A one-dimensional cluster A₂B₂ with contact forces

The real line holds two bosons A of mass 5 and two bosons B of mass 2. H = Σpᵢ²/2mᵢ + Σgᵢⱼδ(xᵢ − xⱼ) over six pairs (ħ = 1), where g(AA) = 1, g(AB) = −1 and g(BB) = −3. Is A₂B₂ stable, and where is the bottom E of its spectrum?

Decimal bounds, including those on the margin of stability, are rounded outwards (lower ones down, upper ones up). Percentages come from the printed bounds.

A pair of reduced mass μ has the cusp exp(−κ|x|), with κ = −μg: κ(AA) = −1 × 5/2 = −5/2, κ(AB) = 1 × 10/7 = 10/7 and κ(BB) = 3 × 1 = 3. So AB is bound at −½ × 10/7 × 1 = −5/7 and B₂ is bound at −½ × 3 × 3 = −9/2.

Hall–Post: the internal kinetic energy is the sum of the pairs' relative ones with weights (mᵢ + mⱼ)/14, and each weight divides that pair's energy. Dropping the AA repulsion leaves E ≥ −4 × (5/7)/(1/2) − (9/2)/(2/7) = −601/28 ≥ −21.4643.

Barta: E is at least the least Hψ/ψ of any positive ψ. The product ψ of the six cusps cancels every δ, and decays in each gap at the rate a = Σκ of the pairs spanning it. With vᵢ = −∂ᵢ ln ψ/mᵢ, the four orderings up to reflection have
ordering | a | v | Hψ/ψ = −Σ½mv² | probability
AABB | 5/14, 40/7, 41/7 | −1/14, −15/14, −1/14, 41/14 | −5/392 − 1125/392 − 1/196 − 1681/196 = −321/28 | 0.0598
ABAB | 5/14, 47/14, 41/7 | −1/14, −3/2, −1/2, 41/14 | −5/392 − 9/4 − 5/8 − 1681/196 = −321/28 | 0.1019
ABBA | 5/14, 47/14, 5/14 | −1/14, −3/2, 3/2, 1/14 | −5/392 − 9/4 − 9/4 − 5/392 = −887/196 | 0.8352
BAAB | 41/7, 47/14, 41/7 | −41/14, 1/2, −1/2, 41/14 | −1681/196 − 5/8 − 5/8 − 1681/196 = −3607/196 | 0.0031
The least value, in BAAB, proves E ≥ −3607/196 ≥ −18.4031. The probabilities go as 1/Πa, halved for ABBA and BAAB with no separate mirror image, and averaging with their unrounded values gives E ≤ −5.6905.

The v need not be a gradient. Squaring ∂ᵢ + mᵢvᵢ proves E ≥ −max Σ½mv² whenever the separation speeds of two neighbours, before and after their exchange, add up to at least −2g: −2 for AA, 2 for AB and 6 for BB. The optimum rounds to this, with v reversed and negated in mirror images.
ordering | v | Σ½mv²
AABB | 0, −0.95, −0.31, 2.69 | 9.58845
ABAB | −0.69, −1.23, 0.13, 2.62 | 9.6098
ABBA | −1.01, −1.5, 1.5, 1.01 | 9.6005
BAAB | −2.04, 0.5, −0.5, 2.04 | 9.5732
In AABB, for instance, AA has 2 × (−0.95) = −1.9, AB has 0.64 + 1.36 = 2 with ABAB and BB has 2 × 3 = 6. Hence E ≥ −9.6098.

For an upper bound, let the rate in a gap depend freely on the two groups that it separates: a = 2.7 for A–AB₂, 5.5 for B–A₂B, 5.7 for A₂–B₂ and 5.4 for AB–AB.
ordering | probability | v | Σ½mv² | contacts Σga
AABB | 0.2950 | −0.54, −0.6, 0.1, 2.75 | 9.202 | 2.7 − 5.7 − 16.5 = −19.5
ABAB | 0.3114 | −0.54, −1.35, −0.02, 2.75 | 10.12 | −2.7 − 5.4 − 5.5 = −13.6
ABBA | 0.3172 | −0.54, −1.35, 1.35, 0.54 | 5.103 | −2.7 − 16.2 − 2.7 = −21.6
BAAB | 0.0764 | −2.75, 0.02, −0.02, 2.75 | 15.13 | −5.5 + 5.4 − 5.5 = −5.6
The unrounded entries give E ≤ −8.6274, and sums of 3, 8 and 24 such functions, with identical particles told apart and then symmetrized, give −8.7900, −8.8869 and −8.9197 (1.5 s).

Against E ≤ −8.9197, relative gaps are 141% for Hall–Post, 106% for Barta and 7.6% for the unrounded v, whose bound is −9.5952 (10 ms). Dropping the AA repulsion lowers that to −10.567. Uncertified, the optimum's multipliers (and the trial state) give probability 0.315 (0.333) to ABAB, 0.390 (0.319) to AABB and 0.163 (0.261) to ABBA, the trial state's three likeliest orderings, while ⟨δ⟩ is 0.21 (0.97) for AA, 2.29 (2.17) for AB and 3.41 (3.36) for BB.

The same bound on the fragments gives thresholds of at least −7.3050 for A + AB₂, −9/2 for A₂ + B₂, at least −1.5048 for B + A₂B and −10/7 for AB + AB. So A₂B₂ is stable, by at least 1.6147, or about 18% of |E|.